Raising a lower bound with batches of operators: 6 electrons in 5 orbitals of guanidine with its N1–C–N4–H9 dihedral at 70°

Guanidine (CH₅N₃, SMILES NC(N)=N, with its heavy atoms numbered from the left), turned about its C–N4 bond so that the dihedral N1–C–N4–H9 is 70° (from 5°). Bond lengths in Å: C–N4 1.27; N4–H9 1.01. We keep 6 electrons in 5 localized RHF/6-31G orbitals, and freeze the other 26. Filled in the mean field: 1 = σ(N4–H9), 2 = sp(N3), 3 = sp(C) − sp(N4). Empty: 4 = π*(C–N4), 5 = σ*(N4–H9).

Let a_p and b_p remove an up and a down electron from orbital p, and E_pq = a_p†a_q + b_p†b_q. Then H = Σ h_pq E_pq + ½ Σ (pq|rs) (E_pq E_rs − δ_qr E_ps) is defined by these rounded integrals, with h_pq = h_qp and (pq|rs) = (qp|rs) = (rs|pq). Any others are set to zero. That can drop small repulsion integrals, apart from their mean field, which we add to h. With that and the rounding, this H is only a model of the active space. Energies are in millihartree.
h11 = −2780, h22 = −2008, h33 = −2454, h44 = −1817, h55 = −1800, h12 = 5, h13 = 116, h14 = 114, h15 = −291, h23 = 61, h24 = 56, h25 = −16, h34 = 131, h35 = 84, h45 = −10
(11|11) = 686, (11|22) = 208, (11|33) = 495, (11|44) = 377, (11|55) = 647, (22|22) = 642, (22|33) = 234, (22|44) = 340, (22|55) = 192, (33|33) = 597, (33|44) = 427, (33|55) = 475, (44|44) = 508, (44|55) = 343, (55|55) = 666
(13|13) = 41, (14|14) = 35, (15|15) = 161, (24|24) = 49, (34|34) = 91, (35|35) = 27, (45|45) = 13
(11|12) = 22, (11|13) = −48, (11|14) = −82, (11|15) = 38, (11|24) = −40, (11|34) = −61, (11|35) = −23, (11|45) = −25, (22|13) = 19, (22|14) = 22, (22|15) = 23, (22|24) = 99, (22|25) = 16, (22|34) = 42, (33|13) = −24, (33|14) = −27, (33|15) = 116, (33|24) = −46, (33|34) = −94, (33|35) = −38, (33|45) = −18, (44|12) = −10, (44|13) = 25, (44|14) = 21, (44|15) = 70, (44|23) = −17, (44|24) = −44, (44|34) = 40, (44|45) = −12, (55|12) = 23, (55|13) = −52, (55|14) = −78, (55|24) = −35, (55|25) = −10, (55|34) = −72, (55|35) = −22, (55|45) = −18
(13|34) = 21, (13|35) = 24, (14|15) = −11, (14|34) = 32, (14|45) = 13, (15|25) = 10, (15|34) = −38, (15|35) = −25, (15|45) = −30, (23|34) = −18, (34|35) = 16

E₀ is the lowest energy of this finite-basis H for 6 electrons with total spin 0. ⟨H⟩ is linear in the moments γ_pq = ⟨E_pq⟩ and Γ(pq|rs) = ⟨E_pq E_rs⟩ − δ_qr γ_ps, the spin-free one- and two-electron reduced density matrices (RDMs). As H is real, we can take the state to be real, with γ_pq = γ_qp and Γ(pq|rs) = Γ(rs|pq) = Γ(qp|sr). Minimizing ⟨H⟩ over all values of the moments that meet a chosen set of necessary conditions is a semidefinite program, and gives a lower bound (the variational 2-RDM method, or bootstrap).

Our operators are the excitations E_pq, the triplet excitations M_pq = √6 b_p†a_q, the singlet pairs S_pq = b_q a_p + b_p a_q, the triplet pairs T_pq = √6 a_q a_p, the hole pairs S† and T†, and c_p = √2 a_p and c†. The square roots only clear fractions. Averaging a state over all directions of its spin leaves γ and Γ unchanged, so we always do so, for trial states too. Then γ and Γ determine the averages of our operators' products, through ⟨a_p†a_q⟩ = γ_pq/2, ⟨a_p†b_r†b_s a_q⟩ = [2Γ(pq|rs) + Γ(ps|rq)]/6 and ⟨a_p†a_r†a_s a_q⟩ = [Γ(pq|rs) − Γ(ps|rq)]/6, and the same with a and b exchanged.

The N-representability conditions that we impose are:
- Sum rules, two for the number of electrons and one for the total spin: Σ γ_pp = 6, Σ_r Γ(pq|rr) = 5γ_pq and Σ_r Γ(pr|rq) = −γ_pq.
- The square O†O has ⟨O†O⟩ ≥ 0 for every real combination O of the operators in a chosen basis, so that their moment matrix ⟨A†B⟩ is positive semidefinite. It has a block for each type of operator, and the constant 1 counts as type E. Complete blocks give the P (S, T), Q (S†, T†) and G (E, M) conditions.

For a cubic operator O, the three-body terms cancel in the anticommutator {O†, O} = O†O + OO†, which we take as its square. So ⟨{O†, O}⟩ ≥ 0 is one more condition on the same moments (Erdahl). Cubic operators in the basis get blocks of their own, with entries ⟨{A†, B}⟩. The blocks Ec and Ma hold the products E_pq c_r (spin 1/2) and M_pq a_r (spin 3/2), and if complete they give the T2 condition. Sc and Ta hold S_pq c_r (spin 1/2) and T_pq a_r (spin 3/2), and give T1. Not all are independent, as S_pq c_r + S_qr c_p + S_rp c_q = 0.

This H is small enough to diagonalize, so we do that first. To make a trial state, we take the main kets of the exact lowest state, and optimize and round their amplitudes. This trial state, which we don't normalize, gives an upper bound. In its kets, pq creates the singlet pair a_p†b_q† + a_q†b_p†, and pp creates a_p†b_p†.
ψ = 1000|11 22 33⟩ − 102|11 22 44⟩ − 85|22 33 55⟩ + 36|11 22 34⟩ − 35|11 33 44⟩ + 35|13 22 44⟩ − 22|22 33 44⟩ − 20|11 22 45⟩ + 19|15 22 34⟩ − 15|11 22 55⟩ − 14|13 22 55⟩ + 11|22 44 55⟩ + 8|11 22 35⟩ + 7|12 33 55⟩ + 6|11 23 44⟩ − 6|15 22 44⟩ − 5|11 24 33⟩ + 3|14 22 55⟩ − 3|22 34 55⟩ + 3|33 44 55⟩ − 2|11 33 45⟩ + 2|14 22 33⟩ + |11 23 45⟩ + |12 34 55⟩ + |15 33 44⟩ + |22 33 45⟩ + |24 33 55⟩
Its energy is U ≈ −8925.625, and its correlation energy, counted from its first ket, is 33. The orbitals hold 1.98, 2.00, 1.97, 0.03 and 0.02 electrons. By the gap we mean U minus the lower bound, and by a gain or loss a rise or fall of the lower bound. We also use E₀ to judge our progress and decide when to stop.

We start with every linear and quadratic operator in the basis. The bound is then −8926.612.

For a large molecule, one solve for each operator is too slow, so here we add batches of up to 4. A candidate is an operator or small group that would give its block a negative eigenvalue at the minimizer, and its square is that of the lowest eigenvector. In each round we shortlist up to 80 candidates, by cheap estimates that use ψ. Choices are made before rounding, and ties or very near ties are broken arbitrarily. Gains, losses and computed bounds follow from the rounded gaps, so a very small gain or loss shows as zero. Moments, matrix entries, weights and other diagnostics are each rounded from unrounded values, so they can disagree in the last digits, or show as zero when small. Numbers are computed in floating point unless they are called proved. Proved bounds are rounded outwards, and the windows between them come from the printed numbers, as do percentages. By the minimizer we mean the optimal moments, taken near their analytic centre if they aren't unique.

If a square averages to −v at the minimizer, forcing it up to zero should raise the bound by about kv²/2, where k is its stiffness. A new operator often gains more than that, since it allows other squares too. One extra solve gives the stiffness of every square: 1/k = gᵀ(∇²Φ)⁻¹g, where g is the gradient of that average with respect to the independent moments, and Φ = −μ Σ log det is the interior-point solver's barrier, summed over the blocks and scalar inequalities, at the central path's point with μ = gap/200.

Candidates can overlap, if they push the minimizer the same way. With C_ij = g_iᵀ(∇²Φ)⁻¹g_j, the overlap of two is C_ij/√(C_ii C_jj), and a batch's joint estimate is the maximum of w·v − wᵀCw/2 over weights w ≥ 0. We fill batches in several ways: by violation per operator, by estimate per operator, by whatever adds most to the joint estimate per operator, and by estimate within each of the two most promising blocks, if that gives a full batch that is new. To offset the factors √6, we divide the violations in blocks Ma and Ta by 1.5 before comparing them. We then solve again for each batch and keep the best. The gains of single candidates and pairs are shown only for comparison, and the pairs are mostly those with the lowest and highest overlaps.

The dual solution is a certificate: it writes ⟨H⟩ as the bound plus nonnegative terms, such as weighted squares. A term's slack is its value in ψ, so the slacks add up to the gap and show where the bound, or ψ, falls short. In a tight certificate, an operator's square can therefore have a large weight only if the operator nearly annihilates ψ. A certificate's split into squares isn't unique, so squares that we quote in different places can come from different splits.

Round 1. The gap is 0.987.
Slack in each block or other part of the certificate, leaving out any that rounds to zero: E 0.53, M 0.14, S 0.14, S† 0.14, T† 0.04.
Terms with most slack, taking at most one from each block: the square of E55 + 0.93 E11 − 0.51 E31 − 1.86 + … with weight 176 has 0.24; the square of M55 + 0.89 M11 − 0.31 M31 + 0.27 M15 + … with weight 73 has 0.09.
The off-diagonal moments that lower the minimizer's energy most, relative to ψ, are Γ(35|35) = −0.049 (−0.030 in ψ; coefficient 27 in ⟨H⟩, counting every term with this moment), Γ(14|14) = −0.058 (−0.043 in ψ; coefficient 35 in ⟨H⟩) and Γ(15|34) = 0.080 (0.074 in ψ; coefficient −76 in ⟨H⟩).
The candidates in any of the batches:
add | lowest eigenvector of the enlarged matrix | eigenvalue −v | eigenvector's square in ψ | k | kv²/2 | gain
M13a5, M31a5, M33a4 | 0.9 M31a5 + 0.5 M33a4 + 0.2 M13a5 | −0.0030 | 0.0010 | 33000 | 0.15 | 0.158
M22a3 | M22a3 | −0.00015 | 0.00045 | 56000 | 0.001 | 0.001
M31a5, M54a5 | 0.8 M54a5 + 0.6 M31a5 | −0.0022 | 0.0014 | 15000 | 0.036 | 0.035
S11c5, S13c5 | 0.7 S13c5 − 0.7 S11c5 | −0.0018 | 0.0019 | 16000 | 0.026 | 0.027
S15c3, S44c1, S55c1, S55c3 | 0.9 S55c1 − 0.3 S55c3 − 0.3 S15c3 − 0.2 S44c1 | −0.0033 | 0.0026 | 9100 | 0.050 | 0.058
Some pairs of them:
one | other | overlap | gain from both
M13a5, M31a5, M33a4 | S15c3, S44c1, S55c1, S55c3 | 0.34 | 0.176
M22a3 | S11c5, S13c5 | 0.02 | 0.029
S11c5, S13c5 | S15c3, S44c1, S55c1, S55c3 | 0.46 | 0.085
The batches:
filled by | candidates | sum of estimates | joint estimate | gain
most violated | S11c5, S13c5; M31a5, M54a5 | 0.062 | 0.061 | 0.049
highest estimates | M13a5, M31a5, M33a4; M22a3 | 0.151 | 0.15 | 0.169
best joint estimate | M13a5, M31a5, M33a4; M22a3 | 0.151 | 0.15 | 0.169
block Sc only | S15c3, S44c1, S55c1, S55c3 | 0.050 | 0.051 | 0.058
We keep M13a5, M22a3, M31a5 and M33a4. Since M13a5 takes an electron from the nearly empty σ*(N4–H9), and its adjoint puts an electron into the nearly full sp(C) − sp(N4), both nearly annihilate ψ, and its square averages to only 0.11 there. The new certificate has M13a5 in the square of M31a5 + 0.67 M33a4 + 0.47 M22a3 + 0.24 M13a5, with weight 64, and its cross terms with M13a5 supply −21 of the coefficient −76 of Γ(15|43) in ⟨H⟩.

Round 2. The gap is 0.818.
The candidates in any of the batches:
add | eigenvector | −v | in ψ | k | kv²/2 | gain
M11a5 | 0.7 M11a5 + 0.7 M31a5 + 0.3 M33a4 + 0.05 M22a3 + … | −0.0016 | 0.00082 | 16000 | 0.020 | 0.039
M14a5 | 0.8 M31a5 + 0.5 M33a4 + 0.2 M13a5 + 0.008 M14a5 + … | −0.00032 | 0.00046 | 850000 | 0.044 | 0.030
M41a5, M54a5 | 0.9 M54a5 − 0.3 M41a5 + 0.2 M31a5 + 0.2 M33a4 + … | −0.0042 | 0.00050 | 7400 | 0.065 | 0.064
M53a5 | 0.8 M31a5 + 0.5 M33a4 − 0.2 M53a5 + 0.2 M13a5 + … | −0.00043 | 0.00064 | 26000 | 0.002 | 0.006
M54a5 | 0.8 M54a5 + 0.5 M31a5 + 0.3 M33a4 − 0.06 M13a5 + … | −0.0025 | 0.00082 | 6800 | 0.021 | 0.021
S14c3, S22c4, S33c4, S35c1 | 0.8 S35c1 − 0.5 S33c4 + 0.3 S14c3 + 0.1 S22c4 | −0.0022 | 0.0013 | 14000 | 0.034 | 0.033
S34c1, S35c1 | 0.9 S35c1 − 0.4 S34c1 | −0.0012 | 0.0022 | 9500 | 0.007 | 0.009
Some pairs of them:
one | other | overlap | gain from both
M11a5 | M14a5 | 0.09 | 0.056
M41a5, M54a5 | S14c3, S22c4, S33c4, S35c1 | 0.66 | 0.070
M53a5 | M54a5 | −0.40 | 0.049
M54a5 | S14c3, S22c4, S33c4, S35c1 | 0.71 | 0.036
The batches:
filled by | candidates | sum of estimates | joint estimate | gain
most violated | M54a5; M11a5; S34c1, S35c1 | 0.048 | 0.035 | 0.056
highest estimates | M14a5; M41a5, M54a5; M11a5 | 0.129 | 0.12 | 0.124
best joint estimate | M14a5; M41a5, M54a5; M53a5 | 0.111 | 0.13 | 0.126
block Sc only | S14c3, S22c4, S33c4, S35c1 | 0.034 | 0.034 | 0.033
We keep M14a5, M41a5, M53a5 and M54a5. The new certificate has M14a5 in the square of M31a5 + 0.63 M33a4 + 0.51 M22a3 + 0.008 M14a5 + …, with weight 70.

Round 3. The gap is 0.692.
Slack by part: E 0.33, M 0.11, S 0.09, S† 0.07, T† 0.04, Ma 0.05.
The candidates in any of the batches:
add | eigenvector | −v | in ψ | k | kv²/2 | gain
M11a4, M41a4 | 0.6 M11a4 − 0.6 M41a4 + 0.3 M41a5 + 0.2 M54a5 + … | −0.0028 | 0.00080 | 7500 | 0.029 | 0.064
M11a5, M41a4 | 0.6 M11a5 + 0.5 M41a5 − 0.5 M41a4 − 0.3 M33a4 + … | −0.0027 | 0.00081 | 20000 | 0.073 | 0.095
M31a3 | 0.5 M41a5 + 0.5 M31a3 − 0.5 M33a4 − 0.4 M54a5 + … | −0.0014 | 0.00063 | 32000 | 0.031 | 0.035
M44a5 | 0.6 M41a5 − 0.6 M44a5 + 0.5 M33a4 − 0.3 M54a5 + … | −0.0016 | 0.0010 | 16000 | 0.020 | 0.032
M51a5 | 0.7 M54a5 + 0.6 M51a5 − 0.3 M53a5 + 0.2 M31a5 + … | −0.0012 | 0.00018 | 22000 | 0.016 | 0.023
M52a5 | 0.7 M31a5 + 0.4 M52a5 + 0.4 M33a4 + 0.3 M22a3 + … | −0.0011 | 0.0012 | 9900 | 0.006 | 0.012
Some pairs of them:
one | other | overlap | gain from both
M11a4, M41a4 | M51a5 | 0.58 | 0.079
M11a5, M41a4 | M51a5 | −0.11 | 0.115
M11a5, M41a4 | M52a5 | 0.02 | 0.110
M31a3 | M44a5 | 0.46 | 0.059
The batches:
filled by | candidates | sum of estimates | joint estimate | gain
most violated | M44a5; M11a4, M41a4; M31a3 | 0.080 | 0.052 | 0.125
highest estimates | M11a5, M41a4; M31a3; M44a5 | 0.124 | 0.077 | 0.126
best joint estimate | M11a5, M41a4; M51a5; M52a5 | 0.095 | 0.10 | 0.129
We keep M11a5, M41a4, M51a5 and M52a5.

Round 4. The gap is 0.563.
Terms with most slack: the square of E34 − 0.57 E55 − 0.49 E11 + 1.21 + … with weight 148 has 0.14; the square of S44 + 0.28 S34 + 0.16 S14 − 0.15 S45 + … with weight 66 has 0.05; the square of M15 + 0.92 M55 + 0.71 M11 − 0.65 M33 + … with weight 19 has 0.05.
Off the diagonal, the energy is lowered most by Γ(22|24) = −0.0125 (−0.0103 in ψ; coefficient 198 in ⟨H⟩), Γ(15|33) = 0.0006 (0.0025 in ψ; coefficient 232 in ⟨H⟩), Γ(15|34) = 0.079 (0.074 in ψ; coefficient −76 in ⟨H⟩) and Γ(24|24) = −0.074 (−0.069 in ψ; coefficient 49 in ⟨H⟩).
The candidates in any of the batches:
add | eigenvector | −v | in ψ | k | kv²/2 | gain
M11a4 | 0.6 M11a4 − 0.4 M31a5 − 0.4 M41a4 + 0.4 M54a5 + … | −0.00062 | 0.00068 | 26000 | 0.005 | 0.013
M32a5 | 0.5 M33a4 − 0.5 M41a5 + 0.4 M41a4 + 0.1 M32a5 + … | −0.00024 | 0.00055 | 210000 | 0.006 | 0.010
M34a5 | 0.7 M41a5 + 0.5 M53a5 + 0.3 M11a5 − 0.03 M34a5 + … | −0.0011 | 0.00061 | 22000 | 0.013 | 0.026
M43a5, M51a4 | 0.7 M41a5 − 0.4 M51a5 + 0.3 M33a4 + 0.3 M41a4 + … | −0.0025 | 0.0010 | 12000 | 0.038 | 0.066
M51a3 | 0.8 M11a5 + 0.3 M41a5 − 0.3 M54a5 − 0.015 M51a3 + … | −0.00053 | 0.00052 | 170000 | 0.024 | 0.018
S11c5, S13c5, S34c5, S55c1 | 0.7 S13c5 − 0.6 S11c5 − 0.2 S34c5 − 0.2 S55c1 | −0.00013 | 0.0013 | 24000 | <0.001 | 0.000
Some pairs of them:
one | other | overlap | gain from both
M11a4 | M32a5 | 0.05 | 0.022
M11a4 | M51a3 | −0.12 | 0.034
M34a5 | S11c5, S13c5, S34c5, S55c1 | 0.48 | 0.026
M43a5, M51a4 | S11c5, S13c5, S34c5, S55c1 | 0.50 | 0.066
The batches:
filled by | candidates | sum of estimates | joint estimate | gain
most violated | M43a5, M51a4; M34a5; M11a4 | 0.056 | 0.040 | 0.103
highest estimates | M51a3; M43a5, M51a4; M34a5 | 0.075 | 0.060 | 0.118
best joint estimate | M51a3; M43a5, M51a4; M32a5 | 0.068 | 0.067 | 0.111
block Sc only | S11c5, S13c5, S34c5, S55c1 | 0.000 | <0.001 | 0.000
We keep M34a5, M43a5, M51a3 and M51a4.

Round 5. The gap is 0.445.
Slack by part: E 0.195, M 0.059, S 0.022, S† 0.035, T† 0.043, Ma 0.091.
The candidates in any of the batches:
add | eigenvector | −v | in ψ | k | kv²/2 | gain
M12a5 | 0.9 M11a5 − 0.3 M54a5 − 0.2 M13a5 + 0.1 M12a5 + … | −0.00070 | 0.00037 | 190000 | 0.047 | 0.043
M41a3 | 0.7 M41a4 + 0.4 M11a5 + 0.4 M41a5 − 0.03 M41a3 + … | −0.00079 | 0.00039 | 74000 | 0.023 | 0.034
M42a5 | 0.8 M41a5 − 0.4 M51a5 − 0.3 M31a5 + 0.1 M42a5 + … | −0.00072 | 0.00045 | 140000 | 0.036 | 0.045
M43a4 | 0.7 M43a4 + 0.4 M54a5 + 0.4 M53a5 − 0.3 M22a3 + … | −0.00033 | 0.00014 | 270000 | 0.015 | 0.032
M44a5 | 0.7 M44a5 − 0.4 M11a5 + 0.3 M41a4 + 0.2 M41a5 + … | −0.0011 | 0.00087 | 21000 | 0.013 | 0.020
M51a2 | 0.9 M11a5 − 0.3 M54a5 + 0.2 M31a5 − 0.01 M51a2 + … | −0.00059 | 0.00033 | 240000 | 0.042 | 0.033
S14c5, S44c1, S55c1, S55c2 | 0.9 S14c5 − 0.3 S55c1 + 0.1 S44c1 − 0.07 S55c2 | −0.00026 | 0.00068 | 50000 | 0.002 | 0.002
Some pairs of them:
one | other | overlap | gain from both
M12a5 | M51a2 | 0.84 | 0.047
M41a3 | M44a5 | −0.19 | 0.084
M41a3 | M51a2 | −0.03 | 0.069
M43a4 | M44a5 | 0.52 | 0.038
The batches:
filled by | candidates | sum of estimates | joint estimate | gain
most violated | M44a5; M41a3; M42a5; M12a5 | 0.119 | 0.10 | 0.157
highest estimates | M12a5; M51a2; M42a5; M41a3 | 0.148 | 0.087 | 0.114
best joint estimate | M12a5; M41a3; M43a4; M42a5 | 0.121 | 0.10 | 0.123
block Sc only | S14c5, S44c1, S55c1, S55c2 | 0.002 | 0.002 | 0.002
We keep M12a5, M41a3, M42a5 and M44a5. To see why M41a4 and M41a3 go together, note that M41a4|11 22 34⟩ = M41a3|11 22 33⟩. These kets have amplitudes 36 and 1000 in ψ, so they cancel in M41a4 − 0.036 M41a3. Its square averages to 0.0068 in ψ, against 0.014 for M41a4 alone.

Round 6. The gap is 0.288.
Slack by part: E 0.132, M 0.023, S 0.010, S† 0.033, T† 0.029, Ma 0.061.
The candidates in any of the batches:
add | eigenvector | −v | in ψ | k | kv²/2 | gain
M21a2 | 0.7 M41a4 + 0.5 M21a2 − 0.4 M31a5 − 0.2 M43a5 + … | −0.00039 | 0.00020 | 220000 | 0.017 | 0.032
M21a3, M31a2 | 0.6 M41a4 − 0.5 M21a3 + 0.3 M44a5 − 0.2 M51a5 + … | −0.00091 | 0.00066 | 32000 | 0.013 | 0.036
M31a3 | 0.7 M31a3 − 0.4 M41a4 + 0.3 M43a5 + 0.3 M31a5 + … | −0.00083 | 0.00031 | 65000 | 0.022 | 0.032
M31a4 | 0.9 M44a5 + 0.3 M31a4 − 0.2 M31a5 + 0.1 M33a4 + … | −0.00033 | 0.00033 | 140000 | 0.008 | 0.016
M32a3 | 0.7 M33a4 + 0.5 M31a5 − 0.3 M41a5 − 0.1 M32a3 + … | −0.00020 | 0.00023 | 260000 | 0.005 | 0.009
M32a4 | 0.6 M41a4 − 0.5 M33a4 − 0.5 M31a5 − 0.07 M32a4 + … | −0.00022 | 0.00023 | 610000 | 0.015 | 0.018
M41a2 | 0.8 M41a4 − 0.3 M31a5 + 0.3 M44a5 + 0.01 M41a2 + … | −0.00053 | 0.00035 | 190000 | 0.027 | 0.037
Some pairs of them:
one | other | overlap | gain from both
M21a2 | M31a3 | 0.77 | 0.032
M21a3, M31a2 | M31a3 | 0.07 | 0.061
M31a3 | M41a2 | 0.45 | 0.051
M32a3 | M41a2 | −0.07 | 0.048
The batches:
filled by | candidates | sum of estimates | joint estimate | gain
most violated | M31a3; M41a2; M21a3, M31a2 | 0.062 | 0.039 | 0.069
highest estimates | M41a2; M31a3; M21a2; M32a4 | 0.081 | 0.045 | 0.058
best joint estimate | M41a2; M31a4; M32a3; M31a3 | 0.062 | 0.047 | 0.065
We keep M21a3, M31a2, M31a3 and M41a2.

Round 7. The gap is 0.219.
Terms with most slack: the square of E15 − 0.16 E34 − 0.16 E14 − 0.55 + … with weight 475 has 0.08; the square of M41a5 + 0.99 M11a5 + 0.48 M31a5 − 0.36 M43a5 + … with weight 50 has 0.018.
The candidates in any of the batches:
add | eigenvector | −v | in ψ | k | kv²/2 | gain
M11a4 | 0.6 M11a4 − 0.5 M21a3 + 0.3 M44a5 − 0.2 M13a5 + … | −0.00034 | 0.00066 | 60000 | 0.003 | 0.006
M21a5, M23a5 | 0.5 M21a5 + 0.5 M51a5 + 0.4 M21a3 + 0.3 M11a5 + … | −0.00073 | 0.00055 | 18000 | 0.005 | 0.012
M23a4 | 0.6 M31a3 − 0.5 M41a4 − 0.3 M33a4 + 0.2 M23a4 + … | −0.00049 | 0.00049 | 30000 | 0.004 | 0.010
M31a4 | 0.7 M44a5 − 0.3 M21a3 − 0.3 M31a5 + 0.2 M31a4 + … | −0.00021 | 0.00024 | 120000 | 0.003 | 0.007
M32a3 | 0.7 M33a4 + 0.4 M31a5 − 0.3 M21a3 − 0.2 M32a3 + … | −0.00025 | 0.00024 | 180000 | 0.006 | 0.010
M32a4 | 0.8 M33a4 + 0.4 M31a5 − 0.3 M44a5 + 0.05 M32a4 + … | −0.00011 | 0.000077 | 640000 | 0.004 | 0.007
M42a4 | 0.8 M33a4 + 0.4 M31a5 − 0.3 M44a5 + 0.1 M42a4 + … | −0.00022 | 0.00016 | 230000 | 0.006 | 0.011
M51a2 | 0.7 M11a5 + 0.5 M31a5 − 0.4 M54a5 − 0.013 M51a2 + … | −0.00010 | 0.00017 | 570000 | 0.003 | 0.007
M52a3 | 0.6 M31a5 + 0.4 M33a4 − 0.3 M54a5 + 0.003 M52a3 + … | −0.000053 | 0.000064 | 2400000 | 0.003 | 0.004
Some pairs of them:
one | other | overlap | gain from both
M11a4 | M23a4 | 0.66 | 0.012
M23a4 | M32a3 | 0.38 | 0.015
M31a4 | M42a4 | −0.25 | 0.021
M32a3 | M42a4 | 0.84 | 0.013
The batches:
filled by | candidates | sum of estimates | joint estimate | gain
most violated | M23a4; M21a5, M23a5; M11a4 | 0.012 | 0.007 | 0.028
highest estimates | M42a4; M32a3; M32a4; M23a4 | 0.020 | 0.008 | 0.020
best joint estimate | M42a4; M31a4; M52a3; M51a2 | 0.015 | 0.020 | 0.038
We keep M31a4, M42a4, M51a2 and M52a3.

Round 8. The gap is 0.181.
The candidates in any of the batches:
add | eigenvector | −v | in ψ | k | kv²/2 | gain
M11a4 | 0.6 M11a4 − 0.4 M41a4 − 0.4 M21a3 − 0.3 M31a3 + … | −0.00027 | 0.00041 | 84000 | 0.003 | 0.007
M22a4 | 0.5 M22a4 + 0.4 M21a3 − 0.3 M44a5 + 0.3 M41a4 + … | −0.00020 | 0.00029 | 170000 | 0.003 | 0.007
M23a4, M23a5, M32a5 | 0.5 M32a5 − 0.4 M41a4 + 0.4 M23a4 + 0.3 M12a5 + … | −0.0012 | 0.00054 | 9100 | 0.007 | 0.015
M23a5 | 0.6 M41a5 − 0.4 M44a5 + 0.4 M21a3 − 0.05 M23a5 + … | −0.000091 | 0.00030 | 340000 | 0.001 | 0.004
M24a5 | 0.6 M21a3 + 0.5 M41a4 − 0.4 M41a5 + 0.014 M24a5 + … | −0.00021 | 0.00057 | 60000 | 0.001 | 0.003
Some pairs of them:
one | other | overlap | gain from both
M11a4 | M22a4 | 0.91 | 0.007
M22a4 | M23a4, M23a5, M32a5 | 0.77 | 0.023
M22a4 | M23a5 | 0.52 | 0.011
M23a5 | M24a5 | 0.32 | 0.007
The batches:
filled by | candidates | sum of estimates | joint estimate | gain
most violated | M23a4, M23a5, M32a5; M11a4 | 0.010 | 0.006 | 0.023
highest estimates | M22a4; M11a4; M23a5; M24a5 | 0.008 | 0.004 | 0.015
best joint estimate | M22a4; M23a4, M23a5, M32a5 | 0.010 | 0.006 | 0.023
We keep M11a4, M23a4, M23a5 and M32a5. Since M23a5 puts an electron into the nearly full sp(N3), and its adjoint puts an electron into the nearly full sp(C) − sp(N4), both nearly annihilate ψ, and its square averages to only 0.080 there. The new certificate has M23a5 in the square of M11a4 + 0.88 M32a5 − 0.78 M31a3 + 0.52 M44a5 + 0.42 M23a5 + …, with weight 13, and its cross terms with M23a5 supply −5.6 of the coefficient −34 of Γ(23|44) in ⟨H⟩.

With 32 operators added, the bound is −8925.783 and the gap is 0.158. We stop here to keep the program small.

To judge what completing one block would gain, we can add up kv²/2 over the negative eigenvectors that it would have at the last minimizer:
block | lowest eigenvalue | Σ kv²/2 | gain
Ec | −0.0010 | 0.10 | 0.130
Ma | −0.00055 | 0.017 | 0.031
Sc | −0.0010 | 0.016 | 0.028
Ta | 0 | 0 | 0.000
Completing every cubic block would leave a gap of 0.028.

The sum-of-squares certificate for the conditions that we chose, rounded to rational numbers and verified in exact arithmetic, proves E₀ ≥ −8925.784. These are some of its main squares:
weight | operator | slack
111 | M11a5 + 0.41 M41a5 − 0.29 M13a5 + 0.28 M44a5 + … | 0.010
97 | M31a5 + 0.43 M33a4 − 0.29 M54a5 + 0.29 M41a5 + … | 0.006
69 | M44a5 − 0.29 M21a3 + 0.19 M31a4 + 0.19 M41a4 + … | 0.011
51 | M41a5 + 0.58 M53a5 − 0.56 M33a4 − 0.27 M22a3 + … | 0.006
27 | M31a3 − 0.84 M33a4 − 0.43 M11a4 − 0.41 M32a5 + … | 0.008
13 | M41a4 − 0.83 M11a4 − 0.66 M32a5 + 0.57 M33a4 + … | 0.009

With the trial state, we have proved −8925.784 ≤ E₀ ≤ −8925.625, a window of 0.159, or 0.48% of ψ's correlation energy. Our earlier diagonalization gave E₀ ≈ −8925.651, so the lower bound is off by 0.133 and the upper by 0.026.